The saturation field of the spin-(1, 3/2) Heisenberg chain

Each cell n ∈ ℤ has spins aₙ and bₙ of lengths 1 and 3/2 (ħ = 1), and

H = H₀ − h Sᶻ_total, with H₀ = Σₙ [aₙ·bₙ + bₙ·aₙ₊₁].

Bracket h_sat, the least h at which the polarized state is a ground state.

Upper bounds are rounded up, after adding a tiny safety margin.

The polarized state has ⟨H₀⟩ = 3 per cell. A magnon (one spin lowered by a step) of momentum k costs an eigenvalue of h + T, where the Hermitian matrix T has

T_aa = −3, T_bb = −2, T_ab = 0.5√6 (1 + e^(−ik)).

With u = cos k, det(h + T) = h² − 5h − 3u + 3. This is h(h − 5) at k = 0 and (h − 3)(h − 2) at k = π. Over all k, the largest root in h occurs at k = 0. Below it a magnon lowers the energy, so h_sat ≥ h₁ = 5, where det(h + T) = −3(u − 1).

For each spin let ν = s − Sᶻ and β = S⁺/√(2s). Then, summing the quadratic form over sites, H = const + β†(h + T)β + V, with

V = Σₙ [ν(aₙ)ν(bₙ) + ν(bₙ)ν(aₙ₊₁) + (h − 3) ν(aₙ)(ν(aₙ) − 1)/2 + (h − 2) ν(bₙ)(ν(bₙ) − 1)/3].

At h = 5, with |A|² = A†A, β†(h + T)β = Σₙ [(1/2) |a⁺ₙ + b⁺ₙ|² + (1/2) |b⁺ₙ + a⁺ₙ₊₁|²]. Every part is nonnegative at h₁, so h_sat = h₁ exactly.

For comparison, H is the sum of the translates of

K = a₁·b₁ + b₁·a₂ − h[(1/2) (aᶻ₁ + aᶻ₂) + bᶻ₁],

whose polarized state lies below all its states with 1, 2, 3 and 4 magnons beyond h ≈ 5.00000, 4.387, 3.836 and 3.374 respectively (no larger number needs more than the highest of these), so h_sat ≤ 5.00001.

With coupling g on bₙ·aₙ₊₁, the cluster b₁…b₃ confirms each h₁ as h_sat to 0.00001:

g | h₁ | reached at
−1 | √6 ≈ 2.4495 | k = π
0.25 | 3.125 | k = 0
0.5 | 3.75 | k = 0
1.5 | 6.25 | k = 0
2 | 7.5 | k = 0
3 | 10 | k = 0